Anticommutation bounds for the Kitaev model in a field on a triangle with a dangling site on each vertex

With Pauli matrices X, Y, Z on 6 sites, H is the sum of
3XᵢXⱼ on i–j = 1–2, 3–6
YᵢYⱼ on i–j = 1–3, 2–5
ZᵢZⱼ on i–j = 1–4, 2–3
−Zᵢ on every site
Bound its lowest eigenvalue E₀.

Bounds, including those on the stars' eigenvalues, are rounded outwards (lower ones down, upper ones up). Percentages come from the printed bounds.

The 12 terms alone give E₀ ≥ −2×3 − 10×1 = −16. If strings P anticommute in pairs, (Σ cP)² = Σ c². Split H into such groups, and add up their minima:
  3X₁X₂ + Y₂Y₅ − Z₂ ≥ −√11
  3X₃X₆ + Y₁Y₃ + Z₂Z₃ ≥ −√11
  the 6 terms left, one by one, ≥ −6
So E₀ ≥ −2×√11 − 6×1 ≥ −12.634.

Halving some terms between two groups does better:
  1.5X₁X₂ + 0.5Y₂Y₅ − Z₂ ≥ −√3.5
  1.5X₁X₂ + Z₁Z₄ ≥ −√3.25
  1.5X₃X₆ + 0.5Y₁Y₃ + Z₂Z₃ ≥ −√3.5
  1.5X₃X₆ + 0.5Y₁Y₃ − Z₃ ≥ −√3.5
  0.5Y₂Y₅ − Z₅ ≥ −√1.25
  −Z₁ ≥ −1
  −Z₄ ≥ −1
  −Z₆ ≥ −1
So E₀ ≥ −3×√3.5 − √3.25 − √1.25 − 3×1 ≥ −11.534.

Or split H into stars, each with the field on a site and half of each of its bonds. Their lowest eigenvalues are at least −2.18 for {1,2,3}, −1.5 for {4}, −1.119 for {5} and −1.803 for {6}, so E₀ ≥ −10.962.

From above, take a stabilizer state with Z₄ = Z₅ = +1 and X₁X₂ = X₃X₆ = −1. The other 8 terms average 0, as each anticommutes with one of these (Y₁Y₃ with X₁X₂, Y₂Y₅ with Z₅, Z₁Z₄ with X₁X₂, Z₂Z₃ with X₁X₂, Z₁ with X₁X₂, Z₂ with X₁X₂, Z₃ with X₃X₆, Z₆ with X₃X₆). So E₀ ≤ −2×3 − 2×1 = −8.

Diagonalization certifies −8.92170 ≤ E₀ ≤ −8.92169. Relative to that upper bound, the groups are 29% off, the stars 23% and the stabilizer state 10%. A moment bound minimizes ⟨H⟩ requiring only ⟨O†O⟩ ≥ 0, for O in the span of 1 and:
  the 18 single Paulis (41 moments after symmetry): E₀ ≥ −11.106, 24% off
  the 12 terms, knowing only which anticommute (Lovász): E₀ ≥ −10.764, 21% off
  the terms, with their true products (55 moments): E₀ ≥ −9.100, 2.0% off
  + all strings on a site or bond (209 moments): E₀ ≥ −8.9281, 0.072% off
  + products of touching terms (223 moments): E₀ ≥ −8.92221, 0.0058% off
  + products of any two terms (357 moments, 0.2 s): E₀ ≥ −8.92170, <0.001% off

Uncertified means of each type of term:
term | Lovász | last relaxation | a ground state
XX | −0.692 | −0.880 | −0.880
YY | −0.266 | −0.228 | −0.228
ZZ | −0.698 | −0.014 | −0.011
Z | 0.781 | 0.526 | 0.527